Three-index conditions on a few orbitals: HNCHSH, (8e, 8o)

The model geometry is planar Cs, with these bond lengths in Å: C–N 1.26; C–S 1.77; N–H1 1.02; C–H2 1.10; S–H3 1.35. Angles: S–C–N 131°, H2–C–N 119°, H1–N–C 114°, H3–S–C 97°. Dihedrals: S–C–N–H1 0°, H3–S–C–N 0°. H is the Coulomb Hamiltonian of 8 electrons in the 8 natural orbitals of a ¹A′ CASSCF/cc-pVDZ solution, with 12 inner orbitals (10 a′, 2 a″) kept full. This finite model is defined by its integrals in double precision, and its lower bounds say nothing about the continuum.

Orbitals (Cs labels; main atomic weights):
1 (a′): σ(C–N); N 2p 47%, C 2p 21%, C 2s 20%
2 (a′): σ(N–H1); N 2p 54%, H1 1s 36%
3 (a′): σ(C–S); S 3p 45%, C 2p 38%
4 (a″): π(C–N); N 2p 57%, C 2p 41%
5 (a″): π*(C–N); C 2p 53%, N 2p 42%
6 (a′): σ*(C–N, C–S); C 2s 30%, S 3p 26%, C 2p 17%
7 (a′): σ*(N–H1); H1 1s 54%, N 2p 27%
8 (a′): σ*(C–N, C–S); C 2p 45%, N 2p 18%, S 3p 12%

The determinant Φ with occupations |22220000⟩ lies at −491.5745 hartree. E is H's lowest singlet eigenvalue, in millihartree (mEh) from there, and −E will be called the correlation energy. On which orbitals must T1 and T2′ be imposed to mend the DQG lower bound?

Energy bounds are rounded outwards (lower ones down, upper ones up). The gaps and percentages that follow come from the printed numbers.

⟨H⟩ is linear in the one- and two-electron density matrices (the moments), so its minimum under conditions that every state obeys is a lower bound, here certified in interval arithmetic. The minimizing moments are called the optimum. With annihilators a, occupations n = a†a and their total N, ⟨B†B⟩ ≥ 0 for any linear combination B of monomials aa (D), a†a† (Q) or a†a (G). For aaa (T1) or a†aa (T2), the three-electron terms cancel in ⟨B†B + BB†⟩ ≥ 0. T2′ is ⟨B†B + CC†⟩ ≥ 0, where C is of type a†aa and B adds single annihilators to it. The moments are spin-invariant, and obey the sum rules ⟨X(N − 8)⟩ = ⟨XS_z⟩ = 0 for X = 1 or a†a.

Full CI (924 ¹A′ functions) gives a state Ψ with the leading weights |22220000⟩ 0.937, |22202000⟩ 0.023, |20220020⟩ 0.0064, |12211100⟩ 0.0056, |22020200⟩ 0.0031, |22111001⟩ 0.0029 and occupations 1.981, 1.978, 1.977, 1.936, 0.064, 0.026, 0.022, 0.017. Ψ proves E ≤ −111.580 and is numerically exact, so a lower bound's gap to that is its own slack. DQG gives E ≥ −121.02 in 0.6 s, a gap of 9.44 mEh, or 8.5% of the correlation energy.

Restricted to k orbitals, T1 and T2′ are matrices with one row for each operator, or k(2k² − k + 1) spin-adapted rows. The DQG optimum, with (uncertified) occupations 1.977, 1.975, 1.975, 1.927, 0.074, 0.028, 0.025, 0.020, violates them by over 10⁻⁵ on 2 of the 28 pairs, 23 of the 56 triples and 55 of the 70 quadruples of orbitals. An eigenvalue is the least value of a condition's mean square over B with coefficients of norm 1. Each line below adds the conditions on one of the most violated sets to DQG, or on all sets of a size at once, as separate matrices.
orbitals | rows | lowest eigenvalue | E ≥ | DQG gap closed
{4,5} | 14 | −0.00022 | −121.02 | 0%
{3,5} | 14 | −0.00004 | −121.02 | 0%
{4,5,6} | 48 | −0.00097 | −121.00 | 0.2%
{2,3,8} | 48 | −0.00090 | −121.00 | 0.2%
{1,3,5} | 48 | −0.00086 | −121.01 | 0.1%
{3,4,5,8} | 116 | −0.0046 | −120.77 | 2.6%
{2,4,5,7} | 116 | −0.0042 | −120.63 | 4.1%
{3,4,5,6} | 116 | −0.0034 | −120.88 | 1.5%
{1,4,5,6} | 116 | −0.0032 | −120.78 | 2.5%
all pairs | 392 | – | −121.02 | 0%
all triples | 2688 | – | −120.88 | 1.5%
all quadruples | 8120 | – | −119.21 | 19%

Now grow the best of those quadruples, 2 [σ(N–H1)], 4 [π(C–N)], 5 [π*(C–N)] and 7 [σ*(N–H1)], by adding each time the orbital that exposes the lowest eigenvalue. The DQG optimum violates T1 on the set. Take B₁ = a₇↑a₄↑a₂↓ and B₂ = a₅↑a₄↓a₄↑ (braces are anticommutators).
rounded mean of | Ψ | DQG
{B₁†, B₁} = n₂↓n₄↑n₇↑ + (1−n₂↓)(1−n₄↑)(1−n₇↑) = 1 − n₂↓ − n₄↑ − n₇↑ + n₂↓n₄↑ + n₂↓n₇↑ + n₄↑n₇↑ | 0.0039 | 0.0021
{B₂†, B₂} = n₄↑n₄↓n₅↑ + (1−n₄↑)(1−n₄↓)(1−n₅↑) | 0.0006 | −0.0002
{B₁†, B₂} = −[n₄↑ + (1−n₄↑)]a†₂↓a†₇↑a₅↑a₄↓ = −a†₂↓a†₇↑a₅↑a₄↓ | −0.0005 | −0.0018
The last column's −0.0002 for B₂ is already impossible, and the cross term makes it worse. For B = B₁ + B₂, ⟨B†B + BB†⟩ = 0.0021 − 0.0002 − 2×0.0018 = −0.0017, against 0.0035 in Ψ.
The DQG optimum violates T2′ on the set. Take B₁ = a†₅↓a₇↓a₇↑, B₂ = a†₄↓a₇↑a₂↓ and B₃ = a†₄↑a₇↑a₂↑.
rounded mean of | Ψ | DQG
{B₁†, B₁} = (1−n₅↓)n₇↑n₇↓ + n₅↓(1−n₇↑)(1−n₇↓) = n₅↓ − n₅↓n₇↑ − n₅↓n₇↓ + n₇↑n₇↓ | 0.0374 | 0.0395
{B₂†, B₂} = n₂↓(1−n₄↓)n₇↑ + (1−n₂↓)n₄↓(1−n₇↑) | 0.0040 | 0.0023
{B₃†, B₃} = n₂↑(1−n₄↑)n₇↑ + (1−n₂↑)n₄↑(1−n₇↑) | 0.0019 | 0.0014
{B₁†, B₂} = −[n₇↑ + (1−n₇↑)]a†₄↓a†₇↓a₅↓a₂↓ = −a†₄↓a†₇↓a₅↓a₂↓ | −0.0089 | −0.0102
{B₁†, B₃} = −[n₇↑ + (1−n₇↑)]a†₄↑a†₇↓a₅↓a₂↑ = −a†₄↑a†₇↓a₅↓a₂↑ | −0.0040 | −0.0070
{B₂†, B₃} = −[n₇↑ + (1−n₇↑)]a†₂↓a†₄↑a₄↓a₂↑ = −a†₂↓a†₄↑a₄↓a₂↑ | 0.0010 | 0.0003
For B = B₁ + 2B₂ + 2B₃, the last column gives ⟨B†B + BB†⟩ = 0.0395 + 4×0.0023 + 4×0.0014 − 4×0.0102 − 4×0.0070 + 8×0.0003 = −0.0121, against 0.0174 in Ψ. With 116 rows on {2,4,5,7} (0.8 s), E ≥ −120.63: 4.1% of the DQG gap is closed.

Adding orbital 1, 3, 6 or 8 would expose an eigenvalue of −0.0016, −0.0040, −0.0022 or −0.0018, so 3 [σ(C–S)] is next. The previous optimum violates T1 on the enlarged set. Take B₁ = a₇↑a₄↓a₄↑, B₂ = a₅↑a₄↑a₂↓ and B₃ = a₅↑a₄↑a₃↓.
rounded mean of | Ψ | optimum
{B₁†, B₁} = n₄↑n₄↓n₇↑ + (1−n₄↑)(1−n₄↓)(1−n₇↑) = 1 − n₄↑ − n₄↓ − n₇↑ + n₄↑n₄↓ + n₄↑n₇↑ + n₄↓n₇↑ | 0.0332 | 0.0346
{B₂†, B₂} = n₂↓n₄↑n₅↑ + (1−n₂↓)(1−n₄↑)(1−n₅↑) | 0.0015 | 0.0020
{B₃†, B₃} = n₃↓n₄↑n₅↑ + (1−n₃↓)(1−n₄↑)(1−n₅↑) | 0.0015 | 0.0011
{B₁†, B₂} = −[n₄↑ + (1−n₄↑)]a†₄↓a†₇↑a₅↑a₂↓ = −a†₄↓a†₇↑a₅↑a₂↓ | −0.0040 | −0.0068
{B₁†, B₃} = −[n₄↑ + (1−n₄↑)]a†₄↓a†₇↑a₅↑a₃↓ = −a†₄↓a†₇↑a₅↑a₃↓ | −0.0010 | −0.0048
{B₂†, B₃} = [n₄↑n₅↑ − (1−n₄↑)(1−n₅↑)]a†₂↓a₃↓ = −(1 − n₄↑ − n₅↑)a†₂↓a₃↓ | 0.0000 | −0.0002
For B = B₁ + 3B₂ + 3B₃, the last column gives ⟨B†B + BB†⟩ = 0.0346 + 9×0.0020 + 9×0.0011 − 6×0.0068 − 6×0.0048 − 18×0.0002 = −0.0107, against 0.0302 in Ψ.
The previous optimum violates T2′ on the enlarged set. Take B₁ = a†₄↓a₅↑a₂↑, B₂ = a†₂↓a₇↑a₂↑ and B₃ = a†₃↓a₇↑a₂↑.
rounded mean of | Ψ | optimum
{B₁†, B₁} = n₂↑(1−n₄↓)n₅↑ + (1−n₂↑)n₄↓(1−n₅↑) = n₄↓ − n₂↑n₄↓ + n₂↑n₅↑ − n₄↓n₅↑ | 0.03368 | 0.03545
{B₂†, B₂} = n₂↑(1−n₂↓)n₇↑ + (1−n₂↑)n₂↓(1−n₇↑) | 0.00200 | 0.00203
{B₃†, B₃} = n₂↑(1−n₃↓)n₇↑ + (1−n₂↑)n₃↓(1−n₇↑) | 0.00196 | 0.00139
{B₁†, B₂} = −[n₂↑ + (1−n₂↑)]a†₂↓a†₅↑a₇↑a₄↓ = −a†₂↓a†₅↑a₇↑a₄↓ | −0.00400 | −0.00682
{B₁†, B₃} = −[n₂↑ + (1−n₂↑)]a†₃↓a†₅↑a₇↑a₄↓ = −a†₃↓a†₅↑a₇↑a₄↓ | −0.00099 | −0.00480
{B₂†, B₃} = −[n₂↑n₇↑ − (1−n₂↑)(1−n₇↑)]a†₃↓a₂↓ = (1 − n₂↑ − n₇↑)a†₃↓a₂↓ | 0.00018 | 0.00010
For B = B₁ + 3B₂ + 3B₃, the last column gives ⟨B†B + BB†⟩ = 0.03545 + 9×0.00203 + 9×0.00139 − 6×0.00682 − 6×0.00480 + 18×0.00010 = −0.00169, against 0.04262 in Ψ. With 230 rows on {2,3,4,5,7} (1.1 s), E ≥ −120.32: 7.4% of the DQG gap is closed.

Adding orbital 1, 6 or 8 would expose an eigenvalue of −0.0024, −0.0029 or −0.0046, so 8 [σ*(C–N, C–S)] is next. The previous optimum violates T1 on the enlarged set. Take B₁ = a₈↑a₇↑a₃↑ and B₂ = a₈↑a₇↑a₂↑.
rounded mean of | Ψ | optimum
{B₁†, B₁} = n₃↑n₇↑n₈↑ + (1−n₃↑)(1−n₇↑)(1−n₈↑) = 1 − n₃↑ − n₇↑ − n₈↑ + n₃↑n₇↑ + n₃↑n₈↑ + n₇↑n₈↑ | 0.0057 | 0.0047
{B₂†, B₂} = n₂↑n₇↑n₈↑ + (1−n₂↑)(1−n₇↑)(1−n₈↑) | 0.0010 | 0.0011
{B₁†, B₂} = [n₇↑n₈↑ − (1−n₇↑)(1−n₈↑)]a†₃↑a₂↑ = −(1 − n₇↑ − n₈↑)a†₃↑a₂↑ | 0.0015 | 0.0029
In the last column the cross term's size exceeds the Cauchy–Schwarz limit √(0.0047×0.0011) = 0.0023. For B = B₁ − 2B₂, ⟨B†B + BB†⟩ = 0.0047 + 4×0.0011 − 4×0.0029 = −0.0025, against 0.0037 in Ψ.
The previous optimum violates T2′ on the enlarged set. Take B₁ = a†₈↓a₅↓a₃↑ and B₂ = a†₃↓a₄↓a₃↑.
rounded mean of | Ψ | optimum
{B₁†, B₁} = n₃↑n₅↓(1−n₈↓) + (1−n₃↑)(1−n₅↓)n₈↓ = n₈↓ + n₃↑n₅↓ − n₃↑n₈↓ − n₅↓n₈↓ | 0.03289 | 0.03551
{B₂†, B₂} = n₃↑(1−n₃↓)n₄↓ + (1−n₃↑)n₃↓(1−n₄↓) | 0.00451 | 0.00243
{B₁†, B₂} = [n₃↑ + (1−n₃↑)]a†₃↓a†₅↓a₈↓a₄↓ = a†₃↓a†₅↓a₈↓a₄↓ | 0.00788 | 0.01006
In the last column the cross term's size exceeds the Cauchy–Schwarz limit √(0.03551×0.00243) = 0.00929. For B = B₁ − 3B₂, ⟨B†B + BB†⟩ = 0.03551 + 9×0.00243 − 6×0.01006 = −0.00298, against 0.02620 in Ψ. With 402 rows on {2,3,4,5,7,8} (1.5 s), E ≥ −119.41: 17% of the DQG gap is closed.

Adding orbital 1 or 6 would expose an eigenvalue of −0.0035 or −0.0050, so 6 [σ*(C–N, C–S)] is next. With 644 rows on {2,3,4,5,6,7,8} (3.4 s), E ≥ −117.55: 37% of the DQG gap is closed.

Orbital 1 [σ(C–N)] comes last. With 968 rows on {1,2,3,4,5,6,7,8} (11 s), E ≥ −111.938: 96% of the DQG gap is closed, and 0.358 mEh (0.32% of the correlation energy) is left.